LiHe⁴⁺ at a bond length of 1 in a spheroidal cavity and in an electric field: a moment bootstrap for the energy, and which identities to add

An electron moves around two fixed nuclei on the z axis: A, of charge 3, at z = −0.5, and B, of charge 2, at z = 0.5. Its distances are a from A and b from B. An electric field of 8 is parallel to z. A hard wall confines it to a + b ≤ 4. E is the ground-state energy. In atomic units, without the constant Coulomb energy between A and B,
  H = −∇²/2 + V, with V = −3/a − 2/b + 8z.
A large variational calculation gives E ≈ −11.51665 (computed). The task is to prove a lower bound without a basis set.

The configurations are |a − b| ≤ 1 ≤ a + b ≤ 4. Let c = (a² + b² − 1)/(2ab), the cosine of the angle between the directions to A and B. Also z = (a² − b²)/2. The lowest state is unique and has no nodes, so it is a function of a and b. With Δ = ∇²,
  |∇a|² = 1, |∇b|² = 1, ∇a·∇b = c, Δa = 2/a, Δb = 2/b.

Let ψ be the lowest state, ⟨X⟩ the mean of X with weight |ψ|², and g = ∇ ln ψ. For any function f, ⟨f(H − E)⟩ = 0, which after integrating by parts reads
  ⟨f|g|²/2 + f(V − E) − Δf/4⟩ = 0.
For any vector field Y, integrating by parts gives
  ⟨Y·g + div Y/2⟩ = 0,
where div(h∇v) = ∇h·∇v + hΔv. Here Y and ∇f must stay bounded near the charges, have no jumps, and grow at most like a power, so that no boundary term is left. The bootstrap keeps a few of these identities, forgets that they come from a wave function, and allows any probability distribution of the configuration and of g that satisfies them. The bound is the lowest energy of any allowed distribution. An identity that this distribution already satisfies can't improve it alone. One that it violates may not either, if other distributions tie with it. To prove a bound, add the identities with multipliers, so that f and Y become sums. Completing the square in g gives
  ⟨f(V − E) − Δf/4 + div Y/2 − |Y|²/(2f)⟩ ≤ 0, provided that f ≥ 0.
So if the function in these brackets is nowhere negative with E₀ in place of E, then (E − E₀)⟨f⟩ ≥ 0, and E ≥ E₀. “Proved” means that this was verified rigorously for all configurations by Bernstein subdivision. Proved bounds are rounded down, and the gaps and their percentages come from the bounds and E as printed. Limits are for ε → 0⁺, and a vanishing probability can still add to a mean that is large there. The distributions are rounded, so they meet even the kept identities only to within about 3% of their terms.

Each round scans a list of 28 simple identities for single additions, taking each f with its matching Y. It also looks for groups, by adding all the identities up to some degree and, if they gain, dropping the least useful in turn. It sets aside additions that gain too little, are numerically doubtful, or would bring more than 6 new identities or 17 in all. Of the rest it keeps the one with the largest estimate of ln(old gap/new gap)/(n + 1), even if another has a better bound. Here n is the number of identities added, and the gap is to the computed E. Any other additions shown are picked afterwards, and only if their bounds are worse and don't nearly tie. The tests on the distributions also come afterwards, and play no part in the choice.

Start with (1), (2) and (3):
  (1) f = 1: ⟨|g|²⟩/2 − 3⟨1/a⟩ − 2⟨1/b⟩ + 8⟨z⟩ − E = 0.
  (2) Y = ∇a: ⟨∇a·g⟩ + ⟨1/a⟩ = 0.
  (3) Y = ∇b: ⟨∇b·g⟩ + ⟨1/b⟩ = 0.
With f = 1 and Y = 3∇a + 2∇b, E ≥ −28.5 is proved, which leaves a gap of 17 to the computed E.
The allowed distribution with the lowest energy is about this one (computed), which no wave function has:
  probability 1 at a = 1.5, b = 2.5 (at the wall, on the axis, on the side of A), with g = −3∇a − 2∇b
  probability 4.6ε at a = 1 + ε, b = ε (at B), with g = −3∇a − 2∇b
  probability 4.3ε at a = ε, b = 1 + ε (at A), with g = −3∇a − 2∇b

Round 1. Some of the candidate identities, tested on this distribution with E = −28.5:
  (4) Y = b∇a: ⟨b∇a·g⟩ + ⟨b/a⟩ + ⟨c⟩/2 = 0.
    Here the left side is −12.5 + 6.0 + 0.5 ≈ −6.0.
  (5) Y = b∇b: ⟨b∇b·g⟩ + 3/2 = 0.
    Here the left side is −12.5 + 1.5 ≈ −11.0.
  (6) Y = a∇a: ⟨a∇a·g⟩ + 3/2 = 0.
    Here the left side is −7.50 + 1.50 ≈ −6.00.
  (7) Y = a∇b: ⟨a∇b·g⟩ + ⟨a/b⟩ + ⟨c⟩/2 = 0.
    Here the left side is −7.50 + 5.20 + 0.50 ≈ −1.80.
Adding identities to those kept so far would give (computed):
  (4): E ≥ −20.6
  (5): E ≥ −18.7
  (6): E ≥ −20.5
  (7): E ≥ −25.8
Keep (5). With f = 1 and Y = 4∇a + (2 − 2b)∇b, E ≥ −18.9 is proved, which leaves a gap of 7.4.

Round 2. Some of the candidate identities:
  (8) f = a: ⟨a|g|²⟩/2 − ⟨1/a⟩/2 − 3 − 2⟨a/b⟩ + 8⟨az⟩ − E⟨a⟩ = 0.
  (9) Y = a²b∇a: ⟨a²b∇a·g⟩ + 2⟨ab⟩ + ⟨a²c⟩/2 = 0.
  (10) Y = ab∇b: ⟨ab∇b·g⟩ + 3⟨a⟩/2 + ⟨bc⟩/2 = 0.
Adding identities to those kept so far would give (computed):
  (6), (7) and (8): E ≥ −17.4
  (6): E ≥ −17.9
  (9): E ≥ −14.6
  (10): E ≥ −16.2
Keep (9). With f = 1 and Y = (3.21 + 0.85a²b)∇a + (3 − 4.3b)∇b, E ≥ −14.7 is proved, which leaves a gap of 3.2.

Round 3. Some of the candidate identities:
  (11) Y = a²∇a: ⟨a²∇a·g⟩ + 2⟨a⟩ = 0.
Adding identities to those kept so far would give (computed):
  (11): E ≥ −13.6
  (6), (7) and (8): E ≥ −13.8
  (6): E ≥ −13.9
Keep (11). With f = 1 and Y = (3.6 − 5a² + 2.9a²b)∇a + (2.6 − 3.6b)∇b, E ≥ −13.6 is proved, which leaves a gap of 2.1.
The allowed distribution with the lowest energy is about this one (computed), which no wave function has:
  probability 0.54 at a = 0.9, b = 1.9 (on the axis, on the side of A), with g = −4.01∇a + 4.24∇b
  probability 0.34 at a = 1.56, b = 2.44 (at the wall, on the side of A), with g = −8.65∇a + 6.18∇b
  probability 0.12 at a = 0.33, b = 0.98 (on the side of A), with g = −3.36∇a + 0.93∇b

Round 4. Some of the candidate identities, tested on this distribution with E = −13.6:
  (12) Y = ab∇a: ⟨ab∇a·g⟩ + 3⟨b⟩/2 + ⟨ac⟩/2 = 0.
    Here the left side is −3.35 + 2.96 + 0.50 ≈ 0.11.
  (10) as above.
    Here the left side is −2.63 + 1.58 + 0.92 ≈ −0.13.
  (13) f = a²: ⟨a²|g|²⟩/2 − 3/2 − 2⟨a²/b⟩ − 3⟨a⟩ + 8⟨a²z⟩ − E⟨a²⟩ = 0.
    Here the left side is 3.9 − 1.5 − 1.2 − 3.2 − 16.6 + 17.4 ≈ −1.2.
  (14) f = a²b: ⟨a²b|g|²⟩/2 − ⟨a²/b⟩/2 − 3⟨b⟩/2 − 2⟨a²⟩ − 3⟨ab⟩ − ⟨ac⟩ + 8⟨a²bz⟩ − E⟨a²b⟩ = 0.
    Here the left side is 9.5 − 0.3 − 3.0 − 2.6 − 6.8 − 1.0 − 37.8 + 38.9 ≈ −3.1.
  (6) as above.
    Here the left side is −1.42 + 1.50 ≈ 0.08.
  (15) Y = b²∇a: ⟨b²∇a·g⟩ + ⟨b²/a⟩ + ⟨bc⟩ = 0.
    Here the left side is −5.30 + 3.81 + 1.84 ≈ 0.35.
  (16) Y = ab²∇b: ⟨ab²∇b·g⟩ + 2⟨ab⟩ + ⟨b²c⟩/2 = 0.
    Here the left side is −6.57 + 4.51 + 1.96 ≈ −0.10.
  (7) as above.
    Here the left side is −1.04 + 0.51 + 0.44 ≈ −0.09.
Adding identities to those kept so far would give (computed):
  (6): E ≥ −13.51
  (15): E ≥ −13.53
  (10), (12), (13), (14) and (16): E ≥ −12.61
  (10): no gain (meaning under about 1% of what is left to gain)
  (7): no gain
Keep (10), (12), (13), (14) and (16). Leaving one of them out would give, for example (computed):
  (10), (12), (13) and (14) alone: E ≥ −13.24
  (10), (12), (13) and (16) alone: E ≥ −13.12
With f = 1 + 0.7a² − 0.4a²b and Y = (3 + 3a² + 0.7ab − 1.6a²b)∇a + (3.564 − 3.8b − 4.2ab + 2.1ab²)∇b, E ≥ −12.65 is proved, which leaves a gap of 1.1.

Round 5. Some of the candidate identities:
  (17) Y = b²∇b: ⟨b²∇b·g⟩ + 2⟨b⟩ = 0.
  (18) f = ab: ⟨ab|g|²⟩/2 − ⟨a/b⟩/2 − ⟨b/a⟩/2 − 2⟨a⟩ − 3⟨b⟩ − ⟨c⟩/2 + 8⟨abz⟩ − E⟨ab⟩ = 0.
  (19) f = b: ⟨b|g|²⟩/2 − ⟨1/b⟩/2 − 2 − 3⟨b/a⟩ + 8⟨bz⟩ − E⟨b⟩ = 0.
Adding identities to those kept so far would give (computed):
  (6), (7), (8), (15), (17) and (18): E ≥ −12.15
  (6): no gain
  (4) and (19): no gain
  (6), (7) and (8): E ≥ −12.37
Keep (6), (7), (8), (15), (17) and (18). Leaving one of them out would give, for example (computed):
  (6), (7), (8), (15) and (17) alone: E ≥ −12.29
  (6), (7), (8), (15) and (18) alone: E ≥ −12.24
With f = 1 − 2a + 1.57a² + 0.5ab − 0.6a²b and Y = (2.66 − 7.5a + 6.82a² + 4.2ab − 0.4b² − 3.53a²b)∇a + (−0.475 + 3a + 0.925b − 5.2ab − b² + 2.08ab²)∇b, E ≥ −12.18 is proved, which leaves a gap of 0.66.

With 17 identities, the gap is 3.9% of the first one.